Two unequal rooms joined by two doors

The hard box 0 < x < 19, 0 < y < 7 has a thin hard wall at x = 10, open for 0 < y < 2 and 5 < y < 6. Bound the lowest levels of the continuum −∇².

Bounds, including those on the lowest level's shift, are rounded outwards (lower ones down, upper ones up). Gaps, percentages and the shift come from the printed numbers.

Without the wall, the first levels are 410π²/17689 = 0.2288 and 557π²/17689 = 0.3108. With the doors shut, the first is 149π²/4900 = 0.3001165. At energy E, the mode sin qy with q = mπ/7 has κ = √(q² − E), and with unit value at the wall and zero at both ends, its slope drops there by D = κ(coth 10κ + coth 9κ).

Weinstein's method lowers the levels by relaxing ψ = 0 on the wall to the single condition ∫gψ dy = 0. Take g = 12 on (2, 2.25), 6 on (2.25, 4.75), 10 on (4.75, 5), 7 on (6, 6.25) and 1 on (6.25, 7), so that G = ∫g sin qy dy = [12 cos(2q) − 6 cos(9q/4) + 4 cos(19q/4) − 10 cos(5q) + 7 cos(6q) − 6 cos(25q/4) − cos(7q)]/q. At E = 0.298:

m | κ | D | G | G²/D ≤
1 | 0.3107724i | −10.038 | 19.5031 | −37.89
2 | 0.7125 | 1.425 | −1.007 | 0.72
3 | 1.231 | 2.462 | −5.384 | 11.78
4 | 1.710 | 3.420 | −2.478 | 1.80
5 | 2.1766 | 4.353 | −1.562 | 0.57
6 | 2.637 | 5.274 | −2.008 | 0.77
7 | 3.094 | 6.188 | 5.948 | 5.72
8 | 3.5486 | 7.097 | −0.058 | 0.01
9 | 4.002 | 8.004 | 0.977 | 0.12
10 | 4.4547 | 8.909 | 0.680 | 0.06

The later terms add at most 6.55, for a total of at most −9.79. A negative total means that the constraint removes the one level below E, so λ₁ ≥ 0.298. From above, let ψ solve −∇²ψ = Eψ in each room. Across the doors it is piecewise linear, with 0 at the ends and 5 at 1, 6 at 1.5 and 5 at 5.5. Its transform is F = [3 sin(q) + 14 sin(3q/2) − 12 sin(2q) − 10 sin(5q) + 20 sin(11q/2) − 10 sin(6q)]/q². At E = 0.299:

m | κ | D | F | F²D ≤
1 | 0.3123772i | −18.438 | 4.7720 | −419.8
2 | 0.7118 | 1.424 | 2.935 | 12.3
3 | 1.2304 | 2.461 | 7.868 | 152.4
4 | 1.710 | 3.420 | 3.394 | 39.4
5 | 2.1764 | 4.353 | 1.670 | 12.2
6 | 2.6367 | 5.273 | 1.640 | 14.2
7 | 3.0936 | 6.187 | −3.445 | 73.5
8 | 3.5485 | 7.097 | −0.195 | 0.3
9 | 4.002 | 8.004 | −1.443 | 16.7
10 | 4.4546 | 8.909 | −0.802 | 5.8

The later terms add at most 90.9, for a total of at most −2.1. This has the sign of ∫|∇ψ|² − Eψ², so λ₁ ≤ 0.299. With several functions of each kind the sums become matrices, whose negative eigenvalues count the levels. The first row below starts afresh, with a constant g on each piece of wall and a single hat function in each door, and later rows subdivide these, most finely near the wall's tips.

functions g, ψ | λ₁ | λ₂ | λ₃ | λ₄ | λ₁'s gap/shift | time
2, 2 | 0.29826 to 0.29919 | 0.3211 to 0.3221 | 0.5881 to 0.5923 | 0.6790 to 0.6838 | 66% | 0.1 s
9, 6 | 0.29858 to 0.29884 | 0.3214 to 0.3217 | 0.5897 to 0.5908 | 0.6808 to 0.6820 | 18% | 0.2 s
18, 13 | 0.298665 to 0.298729 | 0.3215 to 0.3216 | 0.5900 to 0.5904 | 0.6811 to 0.6815 | 4.5% | 0.2 s
37, 30 | 0.2986928 to 0.2986984 | 0.3215 to 0.3216 | 0.5901 to 0.5902 | 0.6813 to 0.6814 | 0.39% | 0.7 s

The shift of λ₁ from the shut room is 0.001418 to 0.001424, and the table divides by the first. That is 2.0% of what removing the wall would give, with 43% of it open.